CH₃⁸⁺ as an irregular cluster: a lower bound from the local energy of a combination of Slater functions

An electron moves around these fixed nuclei, with positions (x, y, z) in bohr:
  1: charge 6 at (0, 0, 0)
  2: charge 1 at (0.2, 0.17, −0.09)
  3: charge 1 at (−0.14, 0.05, −0.16)
  4: charge 1 at (−0.18, 0.22, −0.03)
E is the ground-state energy. In atomic units, without the constant repulsion between the nuclei, H = −∇²/2 + V, where V is the sum over the nuclei of −(charge)/(distance from the nucleus). Write Δ for ∇².
A variational calculation with many Gaussians gives E ≈ −28.766 (computed). The task is to prove a lower bound without a basis set.

Terms that are alike share a coefficient, and are written as sums:
  Σ is over all the nuclei
  Σ_A is over nucleus 1
  Σ_K is over the pair (1, 3), 0.22 apart
  Σ_L is over the pair (3, 4), 0.22 apart
  Σ_M is over the pair (1, 2), 0.28 apart
  Σ_N is over the pair (1, 4), 0.29 apart
  Σ_O is over the pair (2, 3), 0.37 apart
  Σ_P is over the pair (2, 4), 0.39 apart
  Σ_U is over the triple (1, 2, 3)
Inside a sum, a, b and d are the electron's distances from the first, second and third nucleus. So |∇a| = 1 and Δa = 2/a, and c = ∇a·∇b is the cosine of the angle between the directions to the two nuclei. Also r² = x² + y² + z².

For a positive function P, which may have cusps but no kink across a surface, the local energy of φ = P is
  W = Hφ/φ = V − ΔP/(2P).
For any state ψ, integration by parts gives ⟨ψ|H − W|ψ⟩ = ∫|∇ψ − ψ∇φ/φ|²/2 ≥ 0, so E ≥ inf W (Barta's inequality). If P is a linear combination of fixed functions, W ≥ a given bound is one linear constraint on the coefficients for each point, so the best bound comes from linear programs, and needs no integrals. Only a few constraints are active. Adding a multiple of f to P changes W at the rate ((V − W)f − Δf/2)/P. The sum of these rates, weighted by the active constraints' Lagrange multipliers, is the rate at which the best bound starts to change, so it gives the coefficient's sign. The exception is an f that outgrows P far away, as a negative coefficient would then make P negative. Limits are for ε → 0⁺. Where W diverges, the constraint is that its leading coefficient is not negative, and the rates are those of that coefficient. The rates use the printed coefficients. Multipliers and optimized values are only computed. The multipliers add up to 1, apart from those where W diverges, and negligible ones are left out. “Proved” means that P > 0 and W ≥ the bound were verified for all configurations by interval arithmetic on boxes, with 1/r as a coordinate far away, and with each pole bounded through its coefficient. Proved bounds are rounded down, and the gaps and their percentages come from the bounds and E as printed.

Far away, W tends to −k²/2 if P falls off as exp(−kr), so the bound can only approach E if k ≤ √(−2E) ≈ 7.58. Start with equal orbitals on all the nuclei, P = Σ(exp(−6.9a)). At a nucleus, W has a pole with coefficient 6.9/P minus the charge. For one nucleus of each kind:
  nucleus 1: P ≈ 1.508, coefficient −1.424
  nucleus 2: P ≈ 1.295, coefficient 4.328
  nucleus 3: P ≈ 1.524, coefficient 3.528
  nucleus 4: P ≈ 1.431, coefficient 3.822
A negative pole leaves W unbounded below, so this gives no bound.

Each new term comes from a scan of simple ones, with exponents and constants sized from the variational calculation. Every candidate in turn is added, with all the coefficients roughly optimized, and is set aside if that fails or makes them very large. One of the rest is picked by how close its bound comes to the computed E, with a penalty for a long formula. The other candidates shown are sampled afterwards, favouring those that gain, but leaving out any that beat it or nearly tie. Pairs of the candidates shown are tried too, though some may be skipped. A pair is kept only if it looks clearly better than those tried that include the term picked and have no tiny coefficient. The search also tries dropping a term that it added earlier. These tries are reported only when they are adopted.

Round 1. About 210 candidates are tried for a term βf, including these:
  f = Σ_N(exp(−6.9a)/(0.5 + b)), Δf = Σ_N((−13.8/(a(0.5 + b)) + 47.61/(0.5 + b) − 2/(b(0.5 + b)²) + 13.8c/(0.5 + b)² + 2/(0.5 + b)³) exp(−6.9a)).
  f = Σ_K(a exp(−6.9b)), Δf = Σ_K((2/a − 13.8a/b + 47.61a − 13.8c) exp(−6.9b)). It outgrows P far away, so β ≥ 0.
  f = Σ_O(exp(−5a − 5b)), Δf = Σ_O((−10/a − 10/b + 50 + 50c) exp(−5a − 5b)).
  f = Σ_N((a² − b²) exp(−10a)), Δf = Σ_N((−60a + 20b²/a + 100a² − 100b² + 40bc) exp(−10a)).
  f = Σ_O(exp(−6.9b)/(0.2 + a)), Δf = Σ_O((−13.8/(b(0.2 + a)) + 47.61/(0.2 + a) − 2/(a(0.2 + a)²) + 13.8c/(0.2 + a)² + 2/(0.2 + a)³) exp(−6.9b)).
With all the coefficients optimized again:
  f | best β | bound
  Σ_N(exp(−6.9a)/(0.5 + b)) | 8.2 | −35
  Σ_K(a exp(−6.9b)) | no bound
  Σ_O(exp(−5a − 5b)) | −4.3 | −130
  Σ_N((a² − b²) exp(−10a)) | −9.7 | −73
  Σ_O(exp(−6.9b)/(0.2 + a)) | no bound
Keep Σ_N(exp(−6.9a)/(0.5 + b)), so that P = Σ(exp(−6.9a)) + β Σ_N(exp(−6.9a)/(0.5 + b)).
With β = 8, E ≥ −34.8 is proved, which leaves a gap of 6.0 to the computed E.
At the optimum, the active constraint is:
  (1) (0.13, 0.03, −0.09), 0.16 from nuclei 1 and 2: multiplier 1

Round 2. About 210 candidates are tried for a term γf, including these:
  f = Σ_N(exp(−6.9a)/(0.2 + b)), Δf = Σ_N((−13.8/(a(0.2 + b)) + 47.61/(0.2 + b) − 2/(b(0.2 + b)²) + 13.8c/(0.2 + b)² + 2/(0.2 + b)³) exp(−6.9a)).
  f = Σ_M(exp(−1.38a − 5.52b)), Δf = Σ_M((−2.76/a − 11.04/b + 1.9044(17 + 8c)) exp(−1.38a − 5.52b)).
  f = Σ_N(b² exp(−6.9a)), Δf = Σ_N((6 − 13.8b²/a + 47.61b² − 27.6bc) exp(−6.9a)). It outgrows P far away, so γ ≥ 0.
  f = exp(−10√(0.05 + r²)), Δf = (100r²/(0.05 + r²) + 10r²/((0.05 + r²)√(0.05 + r²)) − 30/√(0.05 + r²)) exp(−10√(0.05 + r²)).
With all the coefficients optimized again:
  f | rate at (1) | best γ | bound
  Σ_N(exp(−6.9a)/(0.2 + b)) | −0.40 | −3.1 | −33.3
  Σ_M(exp(−1.38a − 5.52b)) | 1.4 | 1.3 | −34.0
  Σ_N(b² exp(−6.9a)) | 0.079 | 2.7 | −34.6
  exp(−10√(0.05 + r²)) | 0.26 | 8.4 | −32.9
Keep exp(−10√(0.05 + r²)), so that P = Σ(exp(−6.9a)) + β Σ_N(exp(−6.9a)/(0.5 + b)) + γ exp(−10√(0.05 + r²)).
With γ = 9 and β = 8, E ≥ −33.1 is proved, which leaves a gap of 4.3.

Round 3. So far k = 6.9. Try other values in P = Σ(exp(−ka)) + β Σ_N(exp(−ka)/(0.5 + b)) + γ exp(−10√(0.05 + r²)), optimizing the coefficients for each:
  k = 5.4: set aside (meaning that the optimization failed, or made a coefficient far larger)
  k = 6: set aside
  k = 6.5: set aside
  k = 6.9: −32.9
  k = 7.1: −33.1
  k = 7.5: −34.1
So k stays at 6.9.

Round 4. About 210 candidates are tried for a term δf, including these:
  f = Σ_O((a + b)² exp(−3.45a − 3.45b)), Δf = Σ_O((4(a + b)/a − 6.9(a + b)²/a + 4(a + b)/b − 6.9(a + b)²/b + 4(1 + c) − 27.6(1 + c)(a + b) + 23.805(1 + c)(a + b)²) exp(−3.45a − 3.45b)). It outgrows P far away, so δ ≥ 0.
  f = Σ_M(exp(−3.45a − 6.9b)), Δf = Σ_M((−6.9/a − 13.8/b + 11.9025(5 + 4c)) exp(−3.45a − 6.9b)).
  f = Σ_U(exp(−2.3a − 2.3b − 2.3d)).
  f = Σ_N(exp(−6.9a − 3.45b)), Δf = Σ_N((−13.8/a − 6.9/b + 11.9025(5 + 4c)) exp(−6.9a − 3.45b)).
  f = Σ_P(exp(−1.38a − 5.52b)), Δf = Σ_P((−2.76/a − 11.04/b + 1.9044(17 + 8c)) exp(−1.38a − 5.52b)).
With all the coefficients optimized again:
  f | best δ | bound
  Σ_O((a + b)² exp(−3.45a − 3.45b)) | no gain (meaning under about 1% of what is left to gain)
  Σ_M(exp(−3.45a − 6.9b)) | 0.54 | −32.9
  Σ_U(exp(−2.3a − 2.3b − 2.3d)) | 4.3 | −31.8
  Σ_N(exp(−6.9a − 3.45b)) | −10 | −32.1
  Σ_P(exp(−1.38a − 5.52b)) | −0.61 | −32.9
Keep Σ_U(exp(−2.3a − 2.3b − 2.3d)), so that P = Σ(exp(−6.9a)) + β Σ_N(exp(−6.9a)/(0.5 + b)) + γ exp(−10√(0.05 + r²)) + δ Σ_U(exp(−2.3a − 2.3b − 2.3d)).
With δ = 4, γ = 12 and β = 16, E ≥ −31.9 is proved, which leaves a gap of 3.1.
At the optimum, the active constraints are:
  (1) (0.21, 0.01, −0.02), 0.17 from nucleus 2: multiplier 0.39
  (2) (−0.42, −0.04, 0.01), 0.34 from nucleus 3: multiplier 0.35
  (3) (0.05, −0.04, −0.01), 0.065 from nucleus 1: multiplier 0.26

Round 5. About 210 candidates are tried for a term ηf, including these:
  f = Σ_M(exp(−1.38a − 5.52b)).
  f = Σ_N(exp(−6.9a − 3.45b)).
  f = Σ_L((a − b)² exp(−3.45a − 3.45b)), Δf = Σ_L((4(a − b)/a − 6.9(a − b)²/a − 4(a − b)/b − 6.9(a − b)²/b + 4(1 − c) + 23.805(1 + c)(a − b)²) exp(−3.45a − 3.45b)).
  f = Σ_P(exp(−3.45a − 3.45b)/(a + b)), Δf = Σ_P((−6.9/(a(a + b)) − 6.9/(b(a + b)) + 23.805(1 + c)/(a + b) − 2/(a(a + b)²) − 2/(b(a + b)²) + 13.8(1 + c)/(a + b)² + 4(1 + c)/(a + b)³) exp(−3.45a − 3.45b)).
  f = Σ_A(exp(−6.9a)), Δf = Σ_A((47.61 − 13.8/a) exp(−6.9a)).
With all the coefficients optimized again:
  f | rates at (1), (2), (3) | weighted sum | best η | bound
  Σ_M(exp(−1.38a − 5.52b)) | 0.72, −0.016, −0.62 | 0.11 | no gain
  Σ_N(exp(−6.9a − 3.45b)) | −0.14, −0.12, −0.095 | −0.12 | −15 | −30.2
  Σ_L((a − b)² exp(−3.45a − 3.45b)) | −0.0026, −0.023, −0.0066 | −0.011 | no gain
  Σ_P(exp(−3.45a − 3.45b)/(a + b)) | −0.30, −0.18, −0.91 | −0.42 | −0.27 | −31.7
  Σ_A(exp(−6.9a)) | 0.066, 0.10, 0.48 | 0.19 | 11 | −30.5
Keep Σ_N(exp(−6.9a − 3.45b)), so that P = Σ(exp(−6.9a)) + β Σ_N(exp(−6.9a)/(0.5 + b)) + γ exp(−10√(0.05 + r²)) + δ Σ_U(exp(−2.3a − 2.3b − 2.3d)) + η Σ_N(exp(−6.9a − 3.45b)).
With η = −15, δ = 5, γ = 8 and β = 17.1, E ≥ −30.21 is proved, which leaves a gap of 1.4.

In all, P = Σ(exp(−6.9a)) + 17.1 Σ_N(exp(−6.9a)/(0.5 + b)) + 8 exp(−10√(0.05 + r²)) + 5 Σ_U(exp(−2.3a − 2.3b − 2.3d)) − 15 Σ_N(exp(−6.9a − 3.45b))
gives E ≥ −30.21. The gap is 5.0% of the binding energy, −E.